H in a trap and in an electric field of 1: a moment bootstrap for the energy, and which identities to add

An electron moves at distance r from a nucleus of charge 1 fixed at the origin. A harmonic trap of frequency 1.5 is centred on the origin. An electric field of 1 is parallel to z. E is the ground-state energy. In atomic units
  H = −∇²/2 + V, with V = −1/r + z + 9r²/8.
A large variational calculation gives E ≈ 0.57019 (computed). The task is to prove a lower bound without a basis set.

The configurations are |z| ≤ r. The lowest state is unique and has no nodes, so it is a function of r and z. With Δ = ∇²,
  |∇r|² = 1, |∇z|² = 1, ∇r·∇z = z/r, Δr = 2/r, Δz = 0.

Let ψ be the lowest state, ⟨X⟩ the mean of X with weight |ψ|², and g = ∇ ln ψ. For any function f, ⟨f(H − E)⟩ = 0, which after integrating by parts reads
  ⟨f|g|²/2 + f(V − E) − Δf/4⟩ = 0.
For any vector field Y, integrating by parts gives
  ⟨Y·g + div Y/2⟩ = 0,
where div(h∇v) = ∇h·∇v + hΔv. Here Y and ∇f must stay bounded near the charges, have no jumps, and grow at most like a power, so that no boundary term is left. The bootstrap keeps a few of these identities, forgets that they come from a wave function, and allows any probability distribution of the configuration and of g that satisfies them. The bound is the lowest energy of any allowed distribution. An identity that this distribution already satisfies can't improve it alone. One that it violates may not either, if other distributions tie with it. To prove a bound, add the identities with multipliers, so that f and Y become sums, and κ multiplies the virial theorem, ⟨|g|²/2 − V′/2⟩ = 0, where V′ is the derivative of V with respect to a dilation, which multiplies each term by its degree in length. Completing the square in g gives
  ⟨f(V − E) − κV′/2 − Δf/4 + div Y/2 − |Y|²/(2(f + κ))⟩ ≤ 0, provided that f ≥ 0 and f + κ ≥ 0.
So if the function in these brackets is nowhere negative with E₀ in place of E, then (E − E₀)⟨f⟩ ≥ 0, and E ≥ E₀. “Proved” means that this was verified rigorously for all configurations by Bernstein subdivision. Proved bounds are rounded down, and the gaps and their percentages come from the bounds and E as printed. Limits are for ε → 0⁺, and a vanishing probability can still add to a mean that is large there. The distributions are rounded, so they meet even the kept identities only to within about 3% of their terms.

Each round scans a list of 29 simple identities for single additions, taking each f with its matching Y. It also looks for groups, by adding all the identities up to some degree and, if they gain, dropping the least useful in turn. It sets aside additions that gain too little, are numerically doubtful, or would bring more than 6 new identities or 17 in all. Of the rest it keeps the one with the largest estimate of ln(old gap/new gap)/(n + 1), even if another has a better bound. Here n is the number of identities added, and the gap is to the computed E. Any other additions shown are picked afterwards, and only if their bounds are worse and don't nearly tie. The tests on the distributions also come afterwards, and play no part in the choice.

Start with (1) and (2):
  (1) f = 1: ⟨|g|²⟩/2 − ⟨1/r⟩ + ⟨z⟩ + 9⟨r²⟩/8 − E = 0.
  (2) Y = ∇r: ⟨∇r·g⟩ + ⟨1/r⟩ = 0.
With f = 1 and Y = 1.4∇r, E ≥ −0.57 is proved, which leaves a gap of 1.1 to the computed E.
The allowed distribution with the lowest energy is about this one (computed), which no wave function has:
  probability 1 at r = 0.74, z = −0.74 (along −z), with g = −1.4∇r

Round 1. Some of the candidate identities, tested on this distribution with E = −0.57:
  (3) Y = ∇z: ⟨∇z·g⟩ = 0.
    Here the left side is 1.40.
  (4) Y = r∇r: ⟨r∇r·g⟩ + 3/2 = 0.
    Here the left side is −1.04 + 1.50 ≈ 0.46.
  (5) Y = z∇r: ⟨z∇r·g⟩ + 3⟨z/r⟩/2 = 0.
    Here the left side is 1.04 − 1.50 ≈ −0.46.
  (6) f = z: ⟨z|g|²⟩/2 − ⟨z/r⟩ + ⟨z²⟩ + 9⟨r²z⟩/8 − E⟨z⟩ = 0.
    Here the left side is −0.73 + 1.00 + 0.55 − 0.46 − 0.42 ≈ −0.06.
Adding identities to those kept so far would give (computed):
  (3): E ≥ −0.04
  (3) and (4): E ≥ 0.38
  (4): E ≥ −0.27
  (5): E ≥ −0.35
  (5) and (6): E ≥ −0.35
Keep (3) and (4). With f = 1 and Y = (1.01 + r)∇r + 0.45∇z, E ≥ 0.375 is proved, which leaves a gap of 0.20.

Round 2. Some of the candidate identities:
  (7) The virial theorem, from ⟨[H, G]⟩ = 0 for the generator G of dilations: ⟨|g|²⟩/2 − ⟨1/r⟩/2 − ⟨z⟩/2 − 9⟨r²⟩/8 = 0.
  (8) Y = r∇z: ⟨r∇z·g⟩ + ⟨z/r⟩/2 = 0.
Adding identities to those kept so far would give (computed):
  (7): no gain (meaning under about 1% of what is left to gain)
  (8): E ≥ 0.464
  (5): E ≥ 0.428
Keep (8). With f = 1 and Y = (1 + r)∇r + (0.345 + 0.2r)∇z, E ≥ 0.462 is proved, which leaves a gap of 0.11.

Round 3. Some of the candidate identities:
  (9) f = r²: ⟨r²|g|²⟩/2 − 3/2 − ⟨r⟩ + ⟨r²z⟩ + 9⟨r⁴⟩/8 − E⟨r²⟩ = 0.
  (10) Y = r²∇r: ⟨r²∇r·g⟩ + 2⟨r⟩ = 0.
Adding identities to those kept so far would give (computed):
  (9) and (10): E ≥ 0.541
  (7): no gain
Keep (9) and (10). Leaving one of them out would give, for example (computed):
  (9) alone: no gain
With f = 1 + 0.13r² and Y = (1.048 + 0.726r + 0.65r²)∇r + (0.277 + 0.316r)∇z, E ≥ 0.54 is proved, which leaves a gap of 0.030.

Round 4. Some of the candidate identities:
  (11) Y = z∇z: ⟨z∇z·g⟩ + 1/2 = 0.
  (12) Y = r²∇z: ⟨r²∇z·g⟩ + ⟨z⟩ = 0.
Adding identities to those kept so far would give (computed):
  (5) and (6): E ≥ 0.5541
  (11): E ≥ 0.5417
  (12): E ≥ 0.5570
  (7): E ≥ 0.5458
  (5): no gain
Keep (12). With f = 1 + 0.066r² and Y = (1.0067 + 0.823r + 0.4r²)∇r + (0.274 + 0.366r − 0.08r²)∇z, E ≥ 0.5565 is proved, which leaves a gap of 0.014.

Round 5. Some of the candidate identities:
  (13) f = r: ⟨r|g|²⟩/2 − ⟨1/r⟩/2 − 1 + ⟨rz⟩ + 9⟨r³⟩/8 − E⟨r⟩ = 0.
Adding identities to those kept so far would give (computed):
  (7) and (13): E ≥ 0.5653
  (7): E ≥ 0.5585
  (13): no gain
  (11): E ≥ 0.5587
Keep (7) and (13). With f = 1 + 0.5r + 0.017r², Y = (1.34904 + 1.212r + 0.86r²)∇r + (0.2733 + 0.6215r − 0.065r²)∇z and κ = 0.18, E ≥ 0.5651 is proved, which leaves a gap of 0.0051.

Round 6. Some of the candidate identities:
  (14) Y = rz∇z: ⟨rz∇z·g⟩ + ⟨r⟩/2 + ⟨z²/r⟩/2 = 0.
  (15) f = rz: ⟨rz|g|²⟩/2 − ⟨z/r⟩ − ⟨z⟩ + ⟨rz²⟩ + 9⟨r³z⟩/8 − E⟨rz⟩ = 0.
Adding identities to those kept so far would give (computed):
  (5): no gain
  (14): no gain
  (5), (11) and (15): E ≥ 0.5674
Keep (5), (11) and (15). Leaving one of them out would give, for example (computed):
  (5) and (11) alone: E ≥ 0.5662
  (5) and (15) alone: E ≥ 0.5655
With f = 1 + 0.44r + 0.0114r² − 0.011rz, Y = (1.3018 + 1.209r + 0.116z + 0.766r²)∇r + (0.3641 + 0.443r − 0.04z − 0.097r²)∇z and κ = 0.16, E ≥ 0.5673 is proved, which leaves a gap of 0.0029.

Round 7. Some of the candidate identities:
  (16) Y = z²∇z: ⟨z²∇z·g⟩ + ⟨z⟩ = 0.
  (17) f = z²: ⟨z²|g|²⟩/2 − 1/2 − ⟨z²/r⟩ + ⟨z³⟩ + 9⟨r²z²⟩/8 − E⟨z²⟩ = 0.
  (18) Y = z²∇r: ⟨z²∇r·g⟩ + 2⟨z²/r⟩ = 0.
  (19) Y = r²z∇r: ⟨r²z∇r·g⟩ + 5⟨rz⟩/2 = 0.
Adding identities to those kept so far would give (computed):
  (16): E ≥ 0.56774
  (17) and (18): E ≥ 0.56744
  (19): E ≥ 0.56821
Keep (19). With f = 1 + 0.38r + 0.01634r² + 0.001rz, Y = (1.2604 + 1.1511r + 0.088z + 0.714r² + 0.023r²z)∇r + (0.3347 + 0.4816r − 0.027z − 0.112r²)∇z and κ = 0.14, E ≥ 0.56815 is proved, which leaves a gap of 0.0020.
One more round was tried, but did not end in a better proved bound.

With 14 identities, the gap is 0.18% of the first one.